Lattice gas on the half-garnet lattice, with a hard core and V₃

The infinite half-garnet lattice has sites (3,0,−2), (2,1,0), (−2,3,0), (0,2,1), (1,0,2), (0,−2,3), repeated with periods (4,4,4), (4,−4,4) and (−4,4,4), with metric R² = x² + y² + z². Each site has an occupation n = 0 or 1, and H = Σ V nᵢnⱼ, counting each pair once, with couplings labelled by symmetry class. No two particles may form a pair of class 1 or 2.

class | R² | example | pairs per site
1 | 6 | (2,1,0) to (0,2,1) | 2
2 | 20 | (2,1,0) to (−2,3,0) | 2
3 | 22 | (−2,3,0) to (1,0,2) | 2

Bound the least energy per site E₀ at each density θ from 0 to close packing, for V₃ = 1.

With spatial averages θ = ⟨n⟩ and P = ⟨nᵢnⱼ⟩, the energy per site is E = 2V₃P₃. An inequality that holds in every state of a small cluster can be averaged over all the cluster's symmetry images. That makes it a linear constraint on these moments in any configuration, periodic or not. Below, a, b, c, … are the values on a cluster's sites, in order, and brackets give the classes of their pairs. Coexisting domains of two structures attain the chord between their points (θ, E). Kanamori's method proves a chord to be E₀ by writing E minus the chord as a sum of nonnegative terms.

For V₃ = 1, E = 2P₃. A search of periodic cells suggests these structures, with moments (θ, P₃):
I: the empty lattice; (0, 0); E = 0
II: particles only where z ≡ 3 mod 4 (6-site cell, space group F222); (1/6, 0); E = 0
III: particles only at (3,0,−10), (2,7,−4), (12,2,−1), (−14,1,0), (6,3,0), (−6,9,0), (−8,2,1), (0,2,1), (1,8,2), (0,−10,3), (8,−2,3), (−5,0,6), (3,0,6), (2,−1,12), (1,0,18), with periods (4,4,4), (16,0,−16), (0,16,−16) (72-site cell, space group P3₁); (5/24, 1/48); E = 1/24
IV: particles only where x − y + z ≡ 3 mod 8 (12-site cell, space group R32); (1/4, 1/8); E = 1/4
V: particles only at (7,4,−6), (0,−2,−5), (0,6,−5), (3,0,−2), (−3,4,−2), (3,8,−2), (−6,−7,0), (10,1,0), (0,−6,1), (−8,2,1), (0,2,1), (8,10,1), (7,4,2), (−6,−1,4), (2,−1,4), (2,7,4), (−3,−4,6), (−2,3,8), (1,0,10), with periods (4,4,12), (−4,12,4), (16,8,−8) (72-site cell, space group C2); (19/72, 1/6); E = 1/3

Chord I–II is exact, as E = 2P₃ ≥ 0.
On the 24-site cluster a (1,0,−6), b (0,−2,−5), c (−2,−3,−4), d (2,−1,−4), e (−4,−2,−3), f (4,−2,−3), g (−3,−4,−2), k (−5,0,−2), l (3,0,−2), m (−3,4,−2), o (−4,2,−1), p (4,2,−1), r (−2,−5,0), s (−6,1,0), t (2,1,0), u (−2,3,0), v (0,−6,1), w (0,2,1), β (−1,−4,2), γ (1,0,2), ζ (−1,4,2), η (0,−2,3), κ (−2,−3,4), ξ (2,−1,4), add these lines, whose means follow the arrows:
  2(c + e + g) − 2(b + d + k + o + r + β) − 3(a + s + v) − 4(l + u + η) − 5(f + m + p + ζ + κ + ξ) − 7(t + w + γ) → −78θ
  7(dp + oζ + βξ) + 5(af + ft + ms + mw + pγ + tζ + vκ + wξ + γκ) + 4(lw + tη + uγ) + 3(ac + es + gv) + 2(bl + ku + rη) + bg + ck + er → 96P₃
  5(ap + sζ + vξ) + 2(fγ + mt + wκ) + bt + kw + pζ + pξ + rγ + ζξ − 2(ae + cl + cv + dw + eu + gs + gη + oγ + tβ) − 3(co + dg + eβ) → 0, in a further class 4, with R² = 38
  2(at + sw + vγ) − (cβ + de + go + lξ + pu + ζη) → 0, in a further class 4′, with R² = 38
  2(bp + kζ + rξ) + fw + mγ + tκ − (lζ + pη + uξ) − 2(ag + cs + ev) → 0, in a further class 5, with R² = 48
  3(am + fv + sκ) − (bo + dr + kβ) − 2(du + lβ + oη) → 0, in a further class 5′, with R² = 48
Over 7,092 allowed states the least sum is −15, so L₁ = 5 − 26θ + 32P₃ ≥ 0.
Chord II–III is not proved: E − (θ − 5/26) = (1/26)L₁ + (10/13)P₃ ≥ 0 falls 1/39 short, at moments (5/26, 0) for which no structure was found.
On the 5-site cluster a (3,0,−2), b (4,2,−1), c (2,1,0), d (0,2,1), e (1,0,2) [ab, ac, ae, bc, bd, cd, ce, de excluded; ad, be in class 3], the integer N = a+b+c+d+e has ⟨N⟩ = 5θ and ⟨N²⟩ = 5θ + 4P₃, so (N−1)(N−2) ≥ 0 gives L₂ = 1 − 5θ + 2P₃ ≥ 0.
Chord III–IV is exact, as E − (5θ − 1) = L₂ ≥ 0.
On a (−4,−2,−3), b (−3,−4,−2), c (−5,0,−2), d (−4,2,−1), e (−2,−5,0), f (−2,3,0), g (0,2,1), k (−1,−4,2), l (1,0,2), m (0,−2,3), add:
  −(b + d + g + k) → −4θ
  −(ae + cf + em + fl) → −4P₃
Over 68 allowed states the least sum is −2, so L₃ = 1 − 2θ − 2P₃ ≥ 0.
Chord IV–V is not proved: E − (6θ − 9/7) = (8/7)L₂ + (1/7)L₃ ≥ 0 falls 1/28 short.
Also 2/7 − θ = (1/7)L₂ + (1/7)L₃, so close packing lies between 19/72 and 2/7.

A linear program at fixed θ also bounds E₀, starting from the range that the one-site moment leaves each term alone (Fréchet's inequalities). The table gives its bound at the θ of II, III, IV and V as larger clusters are admitted, and the worst gap there, relative to |E| = 1/3 of V.

θ | 1/6 | 5/24 | 1/4 | 19/72 | gap
each term alone (Fréchet) | 0 | 0 | 0 | 0 | 100%
plus L on ≤ 5 sites | 0 | 1/24 | 1/4 | 23/72 | 4.2%
plus L on ≤ 10 sites | 0 | 1/24 | 1/4 | 23/72 | 4.2%
plus L on ≤ 24 sites | 0 | 1/24 | 1/4 | 23/72 | 4.2%

The searches whose results were kept took 1 s.